The saturation field of the spin-½ Heisenberg chain with four-spin exchange

Each site n ∈ ℤ has a spin Sₙ of length ½ (ħ = 1), and

H = H₀ − h Sᶻ_total, with H₀ = Σₙ [Sₙ·Sₙ₊₁ − 0.4 (Sₙ·Sₙ₊₁)(Sₙ₊₂·Sₙ₊₃)].

Bracket h_sat, the least h at which the polarized state is a ground state.

Bounds and percentage ranges are rounded outwards (lower ends down, upper ends up). Excesses come from the printed numbers.

The polarized state has ⟨H₀⟩ = 1/4 − 0.4 × 1/16 = 0.225 per site. A magnon (one spin lowered by a step) of momentum k costs h + T(k), with T(k) = −0.8 + 0.8 cos k.

With u = cos k, h + T = h + 0.8u − 0.8. This is h at k = 0 and h − 1.6 at k = π. Over all k, the largest root in h occurs at k = π. Below it a magnon lowers the energy, so h_sat ≥ h₁ = 1.6, where h + T = 0.8(u + 1).

N magnons that change H₀ by E prove h_sat ≥ −E/N. On Bloch sums of the magnon pairs S₁S₂, S₁S₃, S₁S₄ and S₁S₅ with momentum 0, H₀ changes by [[−0.9, 1, −0.1, 0], [1, −2, 1, 0], [−0.1, 1, −1.7, 0.8], [0, 0, 0.8, −1.6]], with lowest level at most −3.3031, so h_sat ≥ 1.6515, above h₁. Each row below limits the span from the first magnon to the last, in sites, which cramps the larger N.

N | greatest span | states | momentum | mean span | h_sat ≥ | above h₁?
2 | 48 | 48 | 0 | 2.9 | 1.6789 | yes
3 | 24 | 276 | π | 5.8 | 1.7006 | yes
4 | 16 | 560 | 0 | 8.7 | 1.7128 | yes
5 | 12 | 495 | π | 10.1 | 1.6980 | yes
6 | 12 | 792 | 0 | 11.1 | 1.6236 | yes

The four magnons favour S₁S₃S₆S₈ (4.8%), S₁S₄S₆S₉ (4.5%) and S₁S₃S₆S₉ (4.3%), with the rest spread over other configurations. A matrix-product state of bond dimension 16 has ⟨H₀⟩ ≤ −0.38965 and ⟨Sᶻ⟩ ≥ 0.14953 per site, which gives h_sat ≥ (0.225 + 0.38965)/(0.5 − 0.14953) ≥ 1.7537.

From above, H is the sum of the translates of

K = (1/3) (S₁·S₂ + S₂·S₃ + S₃·S₄) − (2/5) (S₁·S₂)(S₃·S₄) − h[(1/4) (Sᶻ₁ + Sᶻ₂ + Sᶻ₃ + Sᶻ₄)],

whose polarized state lies below all its states with 1, 2, 3 and 4 magnons beyond h ≈ 1.947, 1.9572, 0.649 and 0.000, so h_sat ≤ 1.958. Longer runs of sites, and added terms that cancel between translates, give these upper bounds:

cluster | equal shares | best terms added | excess over 1.7537 | time
S₁…S₄ | 1.958 | 1.868 | 6.5% | 0.05 s
S₁…S₅ | 2.061 | 1.864 | 6.3% | 0.07 s
S₁…S₆ | 2.043 | 1.800 | 2.6% | 0.1 s
S₁…S₇ | 1.979 | 1.788 | 2.0% | 0.2 s
S₁…S₈ | 1.941 | 1.787 | 1.9% | 2 s

So 1.7537 ≤ h_sat ≤ 1.787, which exceeds h₁ by 9.6 to 11.7%. The lower bound comes from the matrix-product state, and the upper from the row S₁…S₈, by separate certificates that are not printed.

With coupling g on (Sₙ·Sₙ₊₁)(Sₙ₊₂·Sₙ₊₃), and 2, 3 and 4 magnons kept within spans of only 32, 16 and 10 sites, which can understate or hide their binding:

g | h₁ | reached at | from 2 to 4 magnons | best upper bound on S₁…S₇
−0.2 | 1.8 | k = π | not needed | 1.8001
−0.6 | 1.4 | k = π | 1.6973 (N = 4) | 1.8567
−0.8 | 1.2 | k = π | 1.7090 (N = 4) | 1.9418
−1.2 | 0.8 | k = π | 1.7543 (N = 4) | 2.1130
−1.6 | 0.4 | k = π | 1.8141 (N = 4) | 2.2861